Building the Kantorovich potential of three electrons on 8 sites of a body-centred cubic lattice

A finite lattice model has three electrons, at most two per site. With coordinates in units of 1/√3, the sites are A (2,3,0), B (1,2,1), C (0,1,2), D (2,1,2), E (2,3,2), F (1,0,3), G (1,2,3), H (0,1,4). The Coulomb pair energy 120/r is rounded to w = 120, 104, 73, 63, 60, 48, 42 at squared distances r² = 1, 4/3, 8/3, 11/3, 4, 19/3, 8. A pair on one site has w = 360. The mean occupations are ρ = A 0.15, B 0.45, C 0.45, D 0.5, E 0.35, F 0.35, G 0.5, H 0.25. A plan is a mixture of configurations (lists of occupied sites) with these means, and V is the least mean repulsion of any plan. No quantum state with these occupations has less.

The pair energies are
    A   B   C   D   E   F   G   H
A 360 120  60  73 104  48  63  42
B     360 120 120 120  73 104  63
C         360 104  73 120 120 104
D             360 104 120 120  73
E                 360  63 120  60
F                     360 104 120
G                         360 120
H                             360

Given any potential u on the sites, call a configuration's repulsion minus its sum of u its net energy. If c is the lowest of the 112 net energies, averaging gives V ≥ c + Σ u_i ρ_i. Start from the Hartree potential Σ_j w_ij ρ_j, rounded: u = A 267, B 429, C 431, D 448, E 378, F 384, G 459, H 331. The lowest is CDG, with c = 344 − 431 − 448 − 459 = −994, so V ≥ −994 + 1230 = 236.

If every lowest configuration has at most k electrons in a set S, but ρ(S) > k, raising u on S by δ gains δ(ρ(S) − k), until a fuller configuration ties. Each step scans many sets for an S with a large gain. It lists the configurations that are lowest, then one that ties with them soonest and its present net energy. A site written twice counts double, and is raised by 2δ.
1. S = AH has ρ = 0.4 but gets none from CDG. BDH has 1 there, at 256 − 429 − 448 − 331 = −952, so δ = 42. Now u = (309, 429, 431, 448, 378, 384, 459, 373), c = −994, V ≥ 252.8.
2. S = ACEFH has ρ = 1.55 but gets 1 from BDH, CDG. CDE has 2 there, at 281 − 431 − 448 − 378 = −976, so δ = 18. Now u = (327, 429, 449, 448, 396, 402, 459, 391), c = −1012, V ≥ 262.7.
3. S = AEGH has ρ = 1.25 but gets 1 from BDH, CDE, CDG. CEH has 2 there, at 237 − 449 − 396 − 391 = −999, so δ = 13. Now u = (340, 429, 449, 448, 409, 402, 472, 404), c = −1025, V ≥ 265.95.
4. S = AF has ρ = 0.5 but gets none from BDH, CDE, CDG, CEH. BFG has 1 there, at 281 − 429 − 402 − 472 = −1022, so δ = 3. Now u = (343, 429, 449, 448, 409, 405, 472, 404), c = −1025, V ≥ 267.45.
5. S = A has ρ = 0.15 but gets none from BDH, BFG, CDE, CDG, CEH. ACG has 1 there, at 243 − 343 − 449 − 472 = −1021, so δ = 4. Now u = (347, 429, 449, 448, 409, 405, 472, 404), c = −1025, V ≥ 268.05.
6. S = ADEFGH has ρ = 2.1 but gets 2 from ACG, BDH, BFG, CDE, CDG, CEH. DEH has 3 there, at 237 − 448 − 409 − 404 = −1024, so δ = 1. Now u = (348, 429, 449, 449, 410, 406, 473, 405), c = −1027, V ≥ 268.15.
7. S = ACDFFH has ρ = 2.05 but gets 2 from ACG, BDH, BFG, CDE, CDG, CEH, DEH. CDH has 3 there, at 281 − 449 − 449 − 405 = −1022, so δ = 5. Now u = (353, 429, 454, 454, 410, 416, 473, 410), c = −1037, V ≥ 268.4.

The lowest configurations can now be mixed into ρ, and such a plan attains the bound:
probability | configuration | repulsion | sum of u
0.35 | BFG | 73 + 104 + 104 = 281 | 1318
0.25 | CDE | 104 + 73 + 104 = 281 | 1318
0.15 | ACG | 60 + 63 + 120 = 243 | 1280
0.1 | BDH | 120 + 63 + 73 = 256 | 1293
0.1 | DEH | 104 + 73 + 60 = 237 | 1274
0.05 | CDH | 104 + 104 + 73 = 281 | 1318
Hence V = 0.35·281 + 0.25·281 + 0.15·243 + 0.1·256 + 0.1·237 + 0.05·281 = 268.4, which is 346.48 below the mean field, ½Σ_ij w_ij ρ_i ρ_j = 614.88. Relative to that 346.48, the gap was 9.4% initially, 1.6% after step 2, 0.27% after step 4 and 0.072% after step 6.

Since c doesn't depend on ρ, the same u is a tangent bound for every other density:
charge moved | tangent bound | exact | an optimal plan
0.1 from A to H | 268.4 + 0.1·57 = 274.1 | 274.1 | 0.35 BFG + 0.15 CDE + 0.1 BDH + 0.1 CDG + 0.1 CEH + 0.1 DEH + 0.05 ACG + 0.05 CDH
0.1 from B to H | 268.4 − 0.1·19 = 266.5 | 266.5 | 0.35 BFG + 0.2 DEH + 0.15 ACG + 0.15 CDE + 0.15 CDH
0.2 from H to G | 268.4 + 0.2·63 = 281 | 284.8 | 0.35 BFG + 0.25 CDE + 0.1 ACG + 0.1 BDG + 0.05 ADG + 0.05 CDG + 0.05 CEG + 0.05 DEH
0.35 from E to G | 268.4 + 0.35·63 = 290.45 | 291.75 | 0.35 BFG + 0.25 CDG + 0.15 ACG + 0.1 BDH + 0.1 DGH + 0.05 CDH